Two strictly correlated electrons in a dot of 13 squares

In the continuous plane, the density ρ is constant on unit squares, listed with their lowest corners: A (1,0) 0.25, B (1,1) 0.5, C (3,1) 0.1, D (4,1) 0.05, E (0,2) 0.15, F (1,2) 0.25, G (2,2) 0.15, H (3,2) 0.1, J (0,3) 0.1, K (1,3) 0.1, L (2,3) 0.1, M (3,3) 0.1, P (1,4) 0.05. Pairs at distance d repel with w = 1/d. V is the least mean repulsion of any plan, a joint distribution of the 2 positions with density ρ.

Bounds on V are rounded outwards (lower ones down, upper ones up). Gaps come from the printed numbers.

With ∫rρ = (3.75, 4.35) and ∫r²ρ ≈ 20.73, the mean d² of a pair is at most about 2(20.73 − 32.99/2) = 8.47, which would need a fixed centre of mass. As w is falling and convex in d², V ≥ 0.343.

A plan on cell centres becomes a continuous one, with the same distances, when all particles slide together across their cells. This one gives V ≤ 0.430:
probability | cells | d² | repulsion, rounded
0.15 | AF | 4 | 0.500
0.05 | AG | 5 | 0.447
0.05 | AK | 9 | 0.333
0.1 | BH | 5 | 0.447
0.1 | BJ | 5 | 0.447
0.05 | BK | 4 | 0.500
0.1 | BL | 5 | 0.447
0.1 | BM | 8 | 0.354
0.05 | BP | 9 | 0.333
0.05 | CE | 10 | 0.316
0.05 | CF | 5 | 0.447
0.05 | DF | 10 | 0.316
0.1 | EG | 4 | 0.500

For a lower bound, take any plan and round each coordinate up or down at random, independently and without bias, to a mesh of spacing h. That adds a variance of h²/6 on average, so if w″ ≤ κ the repulsion rises by at most κh²/6 for each pair and axis, or κh²/3 in all. Lowering 1/d to (3c² − d²)/(2c³) for d < c makes κ = 2/c³. Whatever the plan, each cell's weight goes equally to its corners, giving node occupations m. So for any potential u on the nodes, the rounded plan costs at least the mesh bound, Σmu + min(repulsion − Σu), minimized over all their configurations. For h = 1 and c = 2.5, with an optimal u rounded:
y = 0, x = 1, 2: m = 0.0625, 0.0625; u = 0.093, 0.111
y = 1, x = 1, 2, 3, 4, 5: m = 0.1875, 0.1875, 0.025, 0.0375, 0.0125; u = 0.217, 0.234, 0.148, 0.072, 0
y = 2, x = 0, 1, 2, 3, 4, 5: m = 0.0375, 0.225, 0.225, 0.0875, 0.0625, 0.0125; u = 0.18, 0.293, 0.325, 0.204, 0.091, 0.007
y = 3, x = 0, 1, 2, 3, 4: m = 0.0625, 0.15, 0.15, 0.1125, 0.05; u = 0.163, 0.257, 0.274, 0.187, 0.074
y = 4, x = 0, 1, 2, 3, 4: m = 0.025, 0.0625, 0.0625, 0.05, 0.025; u = 0.079, 0.133, 0.15, 0.111, 0.035
y = 5, x = 1, 2: m = 0.0125, 0.0125; u = 0.042, 0.059
Rounded down, Σmu is 0.4150 and the minimum is −0.0518, with particles at (2, 0) and (1, 3).

Finer meshes, with upper bounds from sliding plans across cells of side h (the best of which stands for V in gap/V), give
h | nodes | c | mesh bound | κh²/3, rounded up | V ≥ | V ≤ | gap/V | time
1 | 25 | 2.5 | 0.363 | 0.043 | 0.320 | 0.430 | 28% | 0.03 s
1/2 | 75 | 2.5 | 0.377 | 0.011 | 0.366 | 0.400 | 8.7% | 0.03 s
1/3 | 151 | 2.4 | 0.3823 | 0.0054 | 0.3769 | 0.3941 | 4.4% | 0.07 s
1/4 | 253 | 2.4 | 0.3833 | 0.0031 | 0.3802 | 0.3924 | 3.1% | 0.1 s
1/6 | 535 | 2.3 | 0.3863 | 0.0016 | 0.3847 | 0.3910 | 1.6% | 0.6 s
1/8 | 921 | 2.3 | 0.3865 | 0.0009 | 0.3856 | 0.3906 | 1.3% | 2 s

Averages over the finest plan (uncertified):
one electron in | its partner's position | distance
A, around (1.5, 0.5) | (1.7, 2.8) | 2.4
B, around (1.5, 1.5) | (2.3, 3.4) | 2.6
C, around (3.5, 1.5) | (1.0, 2.5) | 2.7
D, around (4.5, 1.5) | (1.5, 2.2) | 3.1
E, around (0.5, 2.5) | (2.8, 2.0) | 2.5
F, around (1.5, 2.5) | (2.6, 0.9) | 2.6
G, around (2.5, 2.5) | (0.7, 1.6) | 2.4
H, around (3.5, 2.5) | (1.0, 1.9) | 2.6
J, around (0.5, 3.5) | (1.9, 1.5) | 2.5
K, around (1.5, 3.5) | (1.6, 1.0) | 2.5
L, around (2.5, 3.5) | (1.4, 1.2) | 2.6
M, around (3.5, 3.5) | (1.4, 1.7) | 2.8
P, around (1.5, 4.5) | (1.7, 1.7) | 2.8